31 + 1 + 1 unequal charges on the sphere S⁵ with the logarithmic repulsion −ln r

33 classical particles lie on the unit sphere in ℝ⁶: 31 of kind A with charge q = 1, 1 of kind B with charge q = 2 and 1 of kind C with charge q = 6. A pair at chord distance r has the energy qq′ times −ln r. Enclose the lowest total energy E₀.

Bounds are rounded outwards (lower ones down, upper ones up). Unless stated otherwise, gaps come from the printed bounds.

With t = x·y = 1 − r²/2, two unit charges have f(t) = −½ ln(2 − 2t). The zonal polynomials of S⁵ are P₁ = t, P₂ = (6t² − 1)/5, P₃ = (8t³ − 3t)/5, P₄ = (80t⁴ − 48t² + 3)/35, … By the addition theorem, Σ_ij z_i z_j P_k(t_ij) ≥ 0 for any weights z.

First take z = q. Then any h = Σ c_k P_k ≤ f with c₁, c₂, … ≥ 0 gives E₀ ≥ [1521c₀ − 71h(1)]/2, as Σq = 39 and Σq² = 71. That is the Delsarte–Yudin problem for M = 1521/71 ≈ 21.423 equal particles. If their low multipoles vanished, a particle's partners would have Σ t^j = M⟨t^j⟩ − 1, with the uniform average ⟨t^j⟩, that is −1, 2.5704, −1, 0.3389, … The best h of degree m touches f at the nodes t of their Gauss or Radau rule, with weights w, and proves 35.5 Σ w f. The table uses the unrounded t and w.
m | t (w) | f(t) | lower bound
1 | −0.049 (20.42) | −0.3705 | −268.6
2 | −1 (2.45), 0.081 (17.97) | −0.6931, −0.3044 | −254.56
3 | −0.546 (6.8), 0.199 (13.62) | −0.5644, −0.2354 | −250.13

A single h touches f at the same t for all pairs, whatever their charges. Instead give pairs of the kinds a and b their own h_ab = c_ab + Σ G_k[a, b] P_k ≤ f. If the matrices G_k are positive semidefinite, each multipole term T_k = ½ Σ_ij q_i q_j G_k[a_i, a_j] P_k(t_ij) is nonnegative, and E is a constant plus Σ_pairs qq′(f − h_ab) + Σ T_k. A certificate of degree 3, checked in interval arithmetic, is
h_AA = −0.30155 + 0.5642 P₁ + 0.2397 P₂ + 0.1022 P₃
h_AB = −0.30323 + 0.5526 P₁ + 0.2219 P₂ + 0.08 P₃
h_AC = −0.32032 + 0.4946 P₁ + 0.1339 P₂ + 0.0122 P₃
h_BC = −0.32315 + 0.4845 P₁ + 0.124 P₂ + 0.0096 P₃
The lone B has no pair of its own, and G_k[B, B] = 0.5414, 0.2055, 0.0627. The lone C has no pair of its own, and G_k[C, C] = 0.4337, 0.0749, 0.0015. The G_k pass an exact positivity test, with determinants 7.7×10⁻⁹, 1.5×10⁻⁹, 9.0×10⁻¹¹. The constant is qq′c_ab for each pair, less ½q² Σ_k G_k[a, a] for each particle:
E₀ ≥ 465 × (−0.30155) + 62 × (−0.30323) + 186 × (−0.32032) + 12 × (−0.32315) − 15.5 × 0.9061 − 2 × 0.8096 − 18 × 0.5101 = −247.32388.

Semidefinite programs give the best certificates. The middle columns are the dual optimum's nearest shell with at least 0.05 partners, as t (partners), and are uncertified.
degree | A around A | A around B | A around C | B around C | lower bound | seconds
1 | −0.004 (30) | −0.031 (31) | −0.156 (31) | −0.188 (1) | −267.8 | 0.07
2 | 0.154 (25.94) | 0.106 (27.13) | −0.121 (29.52) | −0.179 (1) | −253.23 | 0.1
3 | 0.328 (17.28) | 0.214 (21.57) | −0.09 (29.08) | −0.146 (0.73) | −247.301 | 0.2
4 | 0.363 (15.26) | 0.222 (20.45) | −0.052 (26.37) | −0.132 (0.96) | −246.598 | 0.3
5 | 0.363 (15.26) | 0.222 (20.44) | −0.052 (26.37) | −0.132 (0.96) | −246.598 | 0.3
9 | 0.363 (15.26) | 0.222 (20.45) | −0.052 (26.37) | −0.132 (0.96) | −246.598 | 0.5
16 | 0.363 (15.26) | 0.222 (20.45) | −0.052 (26.37) | −0.132 (0.95) | −246.598 | 0.8

The best of 800 numerical descents has its nearest pairs in these ranges (up to four in a row).
pairs | t (partners) | energy of all such pairs
A around A | 0.54 (0.06), 0.48 to 0.2 (14.71), −0.06 to −0.14 (2.52), −0.21 to −0.65 (12) | −144.602
A around B | 0.28 to 0.21 (16), 0.15 (1), 0.06 (4), −0.51 to −0.56 (10) | −20.490
A around C | 0.02 to −0.15 (26), −0.7 (4), −0.82 (1) | −75.837
B around C | −0.23 (1) | −5.414
So −246.598 ≤ E₀ ≤ −246.343. Relative to the correlation energy (the 34.88 saved over random positions), the gap is 11% with a single h of degree 3, and with matrices 62% at degree 1, 20% at 2, 2.7% at 3, 0.73% at 4, 0.73% at 5, 0.73% at 9 and 0.73% at 16.

From unrounded values, the last gap comes from f − h on AA pairs (60%), T₄ (20%), f − h on AC pairs (10%), T₃ (5%) and other terms, each no larger (5% in all). In the degree-16 certificate, the top eigenvectors of G₁, G₂, …, times the charges, weight a C 5.22, 3.17, 0.23, −2.49 times as much as an A, against the charge ratio 6.